CH⁶⁺ at a bond length of 1.5, 4pσ state: a lower bound for an excited state, by cutting at its nodes

An electron moves around two fixed nuclei on the z axis: A, of charge 6, at z = −0.75, and B, of charge 1, at z = 0.75. Its distances are a from A and b from B. In atomic units, without the constant Coulomb energy between A and B,
  H = −∇²/2 + V, with V = −6/a − 1/b.
Use the prolate spheroidal coordinates λ = 2(a + b)/3 and μ = 2(a − b)/3, and let p = λ² − μ², so that λ ≥ 1, −1 ≤ μ ≤ 1 and V = 20μ/(3p) − 28λ/(3p). The eigenfunctions with angular momentum 0 about the axis can be taken to be a function of λ times a function of μ. E is the energy of the one with two nodes in λ and one node in μ, named here by its united-atom limit. Numerically, E ≈ −1.44899 (computed). The task is to prove E ≥ −1.45 without a basis set.

On functions of λ and μ, 1.125p(H + 1.45) acts as the sum of
  L = −(λ² − 1)∂²/∂λ² − 2λ∂/∂λ + 1.63125λ² − 10.5λ and
  M = −(1 − μ²)∂²/∂μ² + 2μ∂/∂μ + 7.5μ − 1.63125μ².
Let F be L's eigenvalue with two nodes, and G be M's with one node. If −1.45 is replaced by a higher energy, F + G falls, because p > 0, and it vanishes at E. So the claim is that F + G ≥ 0. Numerically F ≈ −1.8882 and G ≈ 1.8986, so the two lower bounds can afford to lose 0.0104 between them.

To bound an eigenvalue with n nodes, cut the range at any n points. Vanishing there is n conditions, so by the min–max principle the eigenvalue is at least the lowest of the pieces' own lowest eigenvalues, for functions that vanish at the cuts. Nothing is lost if the cuts are at the true nodes. By Barta's inequality, a piece's lowest eigenvalue is at least the infimum of w = Lφ/φ, or Mφ/φ, for any smooth φ that is positive inside it. Take φ to be exp(−S) times a factor that vanishes at the cuts, with separate coefficients in S on each piece. Each round works on one variable, and first tries moving its cuts, if any are free to move. If there are none, or that wins back too little of the loss, it adds a term instead. The terms to try are drawn at random from a short list, with some constants sized from the computed mean of λ on its outermost piece. They are judged by the total over the pieces, since moving the cuts can share out a gain. Optimized values are only computed. The losses come from the printed numbers, as does the final percentage, which is rounded up.

A hydrogen-like 4p orbital with this energy has its radial nodes at r ≈ 0.812 and 2.12. At that distance from the axis in the midplane, λ = √(1 + 16r²/9), so first cut at λ = 1.5 and 3.
On 1 ≤ λ ≤ 1.5, with φ = (1.5 − λ) exp(−αλ),
  w = −α²(λ² − 1) + (2α − 10.5)λ + 1.63125λ² − 2α(λ² − 1)/(1.5 − λ) + 2λ/(1.5 − λ).
The best choice is α ≈ 0.943, for which inf w ≈ −3.2.
On 1.5 ≤ λ ≤ 3, with φ = (3 − λ)(λ − 1.5) exp(−αλ),
  w = −α²(λ² − 1) + (2α − 10.5)λ + 1.63125λ² − (2 + 9λ − 6λ²)/((3 − λ)(λ − 1.5)) + 2α(4.5 − 2λ)(λ² − 1)/((3 − λ)(λ − 1.5)).
The best choice is α ≈ 0.889, for which inf w ≈ −0.2.
On λ ≥ 3, with φ = (λ − 3) exp(−αλ),
  w = −α²(λ² − 1) + (2α − 10.5)λ + 1.63125λ² + 2α(λ² − 1)/(λ − 3) − 2λ/(λ − 3).
The best choice is α ≈ 0.793, for which inf w ≈ −5.0.

First cut μ at the node of the united atom's spherical harmonic, μ = 0.
On −1 ≤ μ ≤ 0, with φ = −μ exp(−αμ),
  w = 2α(1 − μ²)/μ + 2 − α²(1 − μ²) + (7.5 − 2α)μ − 1.63125μ².
The best choice is α ≈ 0.000, for which inf w ≈ −7.1.
On 0 ≤ μ ≤ 1, with φ = μ exp(−αμ),
  w = 2α(1 − μ²)/μ + 2 − α²(1 − μ²) + (7.5 − 2α)μ − 1.63125μ².
The best choice is α ≈ 0.645, for which inf w ≈ 6.2.

Round 1. The bounds lose 3.1 on F and 9.0 on G, so work on G. The lowest piece is −1 ≤ μ ≤ 0. A piece's level rises as it shrinks, so adjust the cut numerically, towards equal bounds. Rounded, the new cut is at μ = −0.74, and inf w on the pieces is 1.758 and 1.655.

Round 2. The bounds lose 3.1 on F and 0.24 on G, so work on F. The lowest piece is λ ≥ 3. A piece's level rises as it shrinks, so adjust the cuts numerically, towards equal bounds. Rounded, the new cuts are at λ = 1.48 and 3.23, and inf w on the pieces is −2.93, −3.04 and −3.02.

Round 3. The bounds lose 1.2 on F and 0.24 on G, so work on F. An attempt to move the cuts gains little. The piece whose bound is furthest below its own computed level is λ ≥ 3.23, where the best S is about 0.78λ, for which w is 108.4, 4.9, −3.0, 6.3 and 65.0 at λ = 3.3, 3.8, 4.8, 7.3 and 12.1. Try another term in S:
  term | inf w on each piece
  1/λ | −2.79, −2.63, −0.12
  ln(λ) | −2.78, −2.51, −0.65
  1/(5 + λ) | −2.76, −2.60, −0.86
  λ² | −2.76, −2.68, −3.02
On the unbounded piece, λ² or λ³ would send w to −∞, so neither is ever used there, and the last entry in such a row is just the old bound.
Keep 1/λ, which has the highest total, so that S = αλ + β/λ.

Round 4. The bounds lose 0.90 on F and 0.24 on G, so work on F. The lowest piece is 1 ≤ λ ≤ 1.48. A piece's level rises as it shrinks, so adjust the cuts numerically, towards equal bounds. Rounded, the new cuts are at λ = 1.43 and 3.055, and inf w on the pieces is −2.013, −2.001 and −2.009.

Round 5. The bounds lose 0.12 on F and 0.24 on G, so work on G. An attempt to move the cut gains little. The piece whose bound is furthest below its own computed level is −0.74 ≤ μ ≤ 1, where the best S is about 1.73μ, for which w is 3.96, 1.71, 1.74, 2.27 and 3.24 at μ = −0.7, −0.3, 0.1, 0.5 and 0.9. Try another term in S:
  term | inf w on each piece
  ln(1 + μ²) | 1.764, 1.852
  ln(2 + μ) | 1.772, 1.765
  1/(2 − μ) | 1.773, 1.866
Keep 1/(2 − μ), which has the highest total, so that S = αμ + β/(2 − μ).

Round 6. The bounds lose 0.12 on F and 0.13 on G, so work on G. The lowest piece is −1 ≤ μ ≤ −0.74. A piece's level rises as it shrinks, so adjust the cut numerically, towards equal bounds. Rounded, the new cut is at μ = −0.742, and inf w on the pieces is 1.854 and 1.849.

Round 7. The bounds lose 0.12 on F and 0.050 on G, so work on F. An attempt to move the cuts gains little. The piece whose bound is furthest below its own computed level is λ ≥ 3.055, where the best S is about 1.0524λ + 6.4/λ, for which w is −1.97, −1.78, −1.95, −0.63 and 17.78 at λ = 3.1, 3.6, 4.6, 7.1 and 11.9. Try another term in S:
  term | inf w on each piece
  λ³ | −1.988, −1.894, −2.009
  1/(5 + λ) | −1.988, −1.860, −1.819
  1/(1 + λ) | −1.989, −1.861, −1.841
  λ² | −1.988, −1.879, −2.009
  ln(λ) | −1.989, −1.857, −1.820
Keep ln(λ), which has the highest total, so that S = αλ + β/λ + γ ln(λ).

Round 8. The bounds lose 0.10 on F and 0.050 on G, so work on F. The lowest piece is 1 ≤ λ ≤ 1.43. A piece's level rises as it shrinks, so adjust the cuts numerically, towards equal bounds. Rounded, the new cuts are at λ = 1.4248 and 3.0471, and inf w on the pieces is −1.8993, −1.8989 and −1.8986.

Round 9. The bounds lose 0.011 on F and 0.050 on G, so work on G. An attempt to move the cut gains little. The piece whose bound is furthest below its own computed level is −0.742 ≤ μ ≤ 1, where the best S is about 1.5489μ + 1.035/(2 − μ), for which w is 2.644, 1.861, 1.884, 1.998 and 1.951 at μ = −0.7, −0.3, 0.1, 0.5 and 0.9. Try another term in S:
  term | inf w on each piece
  ln(2 + μ) | 1.855, 1.882
  μ³ | 1.855, 1.874
  ln(2 − μ) | 1.855, 1.908
Keep ln(2 − μ), which has the highest total, so that S = αμ + β/(2 − μ) + γ ln(2 − μ).

Round 10. The bounds lose 0.011 on F and 0.044 on G, so work on G. The lowest piece is −1 ≤ μ ≤ −0.742. A piece's level rises as it shrinks, so adjust the cut numerically, towards equal bounds. Rounded, the new cut is at μ = −0.74305, and inf w on the pieces is 1.8984 and 1.8981.

Round 11. The bounds lose 0.011 on F and 0.0005 on G, so work on F. An attempt to move the cuts gains little. The piece whose bound is furthest below its own computed level is λ ≥ 3.0471, where the best S is about 1.21768λ + 3.58/λ − 1.35 ln(λ), for which w is 3.653, −1.853, −1.881, −1.813 and 1.564 at λ = 3.1, 3.6, 4.6, 7.1 and 11.9. Try another term in S:
  term | inf w on each piece
  1/(1 + λ) | −1.8974, −1.8976, −1.8830
  1/(5 + λ) | −1.8974, −1.8975, −1.8866
  λ³ | −1.8973, −1.8979, −1.8986
  ln(5 + λ) | −1.8974, −1.8976, −1.8881
  λ² | −1.8973, −1.8978, −1.8986
Keep 1/(1 + λ), which has the highest total, so that S = αλ + β/λ + γ ln(λ) + δ/(1 + λ).

Round 12. The bounds lose 0.0094 on F and 0.0005 on G, so work on F. The lowest piece is 1.4248 ≤ λ ≤ 3.0471. A piece's level rises as it shrinks, so adjust the cuts numerically, towards equal bounds. Rounded, the new cuts are at λ = 1.42455 and 3.0461, and inf w on the pieces is −1.8930, −1.8929 and −1.8930.

The bounds are now about −1.8930 and 1.8981, whose sum is safely positive. So it is enough to prove F ≥ −1.896 and G ≥ 1.896. On each piece, try subsets of the terms, and keep the fewest that leave room for rounding. Round their coefficients one at a time, optimizing the rest again. With these rounded coefficients, each piece's inequality is one for a polynomial on an interval, and is proved by Bernstein subdivision:
  1 ≤ λ ≤ 1.42455: φ = (1.42455 − λ) exp(−S) with S = 2.513λ − 0.82/λ − 2.2 ln(λ) gives w ≥ −1.896
  1.42455 ≤ λ ≤ 3.0461: φ = (3.0461 − λ)(λ − 1.42455) exp(−S) with S = 1.245λ − 0.315/λ − 0.9 ln(λ) gives w ≥ −1.896
  λ ≥ 3.0461: φ = (λ − 3.0461) exp(−S) with S = 1.2764λ + 5.85/λ − 2.3 ln(λ) − 8/(1 + λ) gives w ≥ −1.896
  −1 ≤ μ ≤ −0.74305: φ = (−0.74305 − μ) exp(−S) with S = 1.256μ − 1.1 ln(2 − μ) gives w ≥ 1.896
  −0.74305 ≤ μ ≤ 1: φ = (0.74305 + μ) exp(−S) with S = 1.2832μ + 0.36/(2 − μ) − 0.9 ln(2 − μ) gives w ≥ 1.896
Hence F + G ≥ 0, and E ≥ −1.45, which is within 0.070% of the computed E.